Sum-rule bounds on the π polarizability of 4-chlorophenol

4-Chlorophenol, C₆H₅ClO, is the planar ring C(OH)–CH–CH–C(Cl)–CH–CH, numbered 1 to 6 in that order, with O7 on C1 and Cl8 on C4. The ring atoms lie on a circle in the yz plane, with z pointing from its centre to C1 and numbers increasing from +z towards +y, and outside bonds are radial (120° angles within substituents, O–H turned towards the next ring atom). It has C1–C2 = 1.41, C2–C3 = 1.40, C3–C4 = 1.40, C4–C5 = 1.40, C5–C6 = 1.40, C6–C1 = 1.40, C1–O7 = 1.35, C4–Cl8 = 1.75, O–H = 0.97 and C–H = 1.09 Å. Ĥ is the Coulomb Hamiltonian of 10 π electrons (56 more are frozen) in 8 orbitals: π₁² π₂² π₃² π₄² π₅² of Hartree–Fock (RHF) in cc-pVDZ, and the 3 virtual π combinations closest to the STO-3G space. Its rounded integrals define a finite-basis problem, not the continuum one. Energies are in Eh, with totals counted from E(RHF) = −764.502 Eh. The Fock levels are π₁ −0.599 (61% on O7), π₂ −0.528 (34% on Cl8), π₃ −0.451 (53% on Cl8), π₄ −0.354 (26% each on C2 and C6), π₅ −0.313 (26% on C4), π₆ 0.219 (31% on C5), π₇ 0.227 (32% on C1) and π₈ 0.445 (19% on C1). Percentages are uncertified weights of orbitals on atoms and, below, of vectors in excitations i → a of the RHF determinant (only the largest are listed).

ψ is the lowest of 1176 ¹A′ states (in Cs). An excited state n, at ω above it, has strength s = |⟨n|Z|ψ⟩|², where Z sums the electrons' coordinates. Bound α_zz = 2Σs/ω, and likewise α_yy, in atomic units, from the sums m_k = Σsωᵏ, which are expectation values in ψ, and a sharp floor under ω. Bounds are rounded outwards. Widths are taken from the printed bounds; other table entries, intermediate steps and diagnostics use unrounded values.

Z takes ψ into 1175 excited ¹A′ states, as 50% π₅ → π₇ and 33% π₄ → π₆. The lowest (44% π₅ → π₆) has ω ≥ Δ = 0.235. Both ψ and Δ come from an untimed diagonalization, and are then verified. The sums are m₀ = 5.86953, m₁ = 2.42104, m₂ = 1.02868 and m₃ = 0.461785. Putting every ω at Δ gives Unsöld's α_zz ≤ 2m₀/Δ = 11.739/0.235 ≈ 50.0. The mean is a₁ = m₁/m₀ = 0.41248, so by convexity α_zz ≥ 11.739/0.41248 ≈ 28.4. With the variance b₁² = m₂/m₀ − a₁² ≈ 0.00512, the worst case is a 2×2 matrix with elements a₁, b₁ and a* that has one level at Δ. That needs a* = 0.235 + 0.00512/(0.41248 − 0.235) ≈ 0.264, so α_zz ≤ 11.739/(0.41248 − 0.00512/0.2639) ≈ 29.9. From m₃ the true element is a₂ ≈ 0.8343, and 11.739/(0.41248 − 0.00512/0.8343) ≈ 28.88 is a lower bound again. In general the sums through m_2k fix k Lanczos steps, and α_zz = 2m₀/(a₁ − b₁²/(a₂ − b₂²/…)). As the derivatives of 1/ω alternate in sign, this is too low when cut off after a_k (Gauss), and too high when closed by the a* that puts a pole at Δ (Radau):
k | a_k | b_k | a* | α_zz ≥ | ≤ | width/middle
1 | 0.4125 | 0.07156 | 0.2639 | 28.4 | 29.9 | 5.1%
2 | 0.8343 | 0.2770 | 0.3695 | 28.88 | 29.04 | 0.55%
3 | 1.101 | 0.5369 | 0.6289 | 28.929 | 28.963 | 0.12%
4 | 1.182 | 0.4607 | 0.6187 | 28.9424 | 28.9504 | 0.028%

The 4 steps take 8 ms. At k = 2, Gauss puts the rounded strengths 5.714 at 0.401 and 0.156 at 0.846, and Radau 0.177 at 0.235, 5.614 at 0.410 and 0.078 at 0.971. The uncertified spectrum's main lines are 0.972 at 0.357 (59% π₅ → π₇), 0.373 at 0.370 (17% π₅ → π₈) and 4.21 at 0.413 (76% π₄ → π₆). Radau's pole at Δ gives 5.2% of its bound, but the real level only 0.019% of α_zz. The upper side has 62% of the unrounded slack. The oscillator strengths sum to 2m₁ = 4.84, against 10 active electrons.

Y takes ψ into 1175 excited ¹A′ states, as 41% π₅ → π₆, 40% π₄ → π₇ and 4.1% π₂ → π₆. The lowest (44% π₅ → π₆) has ω ≥ Δ = 0.235. Here m₀ = 4.389, so α_yy ≤ 8.778/0.235 ≈ 37.4, and then:
k | a_k | b_k | a* | α_yy ≥ | ≤ | width/middle
1 | 0.4336 | 0.07851 | 0.2660 | 20.2 | 21.4 | 5.8%
2 | 0.8138 | 0.2835 | 0.3818 | 20.60 | 20.74 | 0.68%
3 | 0.8570 | 0.4443 | 0.6503 | 20.651 | 20.684 | 0.16%

By each table's last row, the difference α_zz − α_yy lies in [8.2584, 8.2994], and its sign is settled at k = 1. At a frequency ν < 0.235, 2/ω becomes 1/(ω − ν) + 1/(ω + ν). At k = 4, the ν² coefficient of α_zz lies in [180.8, 182.1], and α_zz(ν) in:
ν | k = 1 | k = 2 | k = 4
0.07 | [29.3, 31.2] | [29.79, 30.01] | [29.857, 29.873]
0.14 | [32.1, 36.3] | [32.86, 33.48] | [32.994, 33.063]
0.21 | [38.4, 64.3] | [39.7, 44.8] | [40.05, 40.97]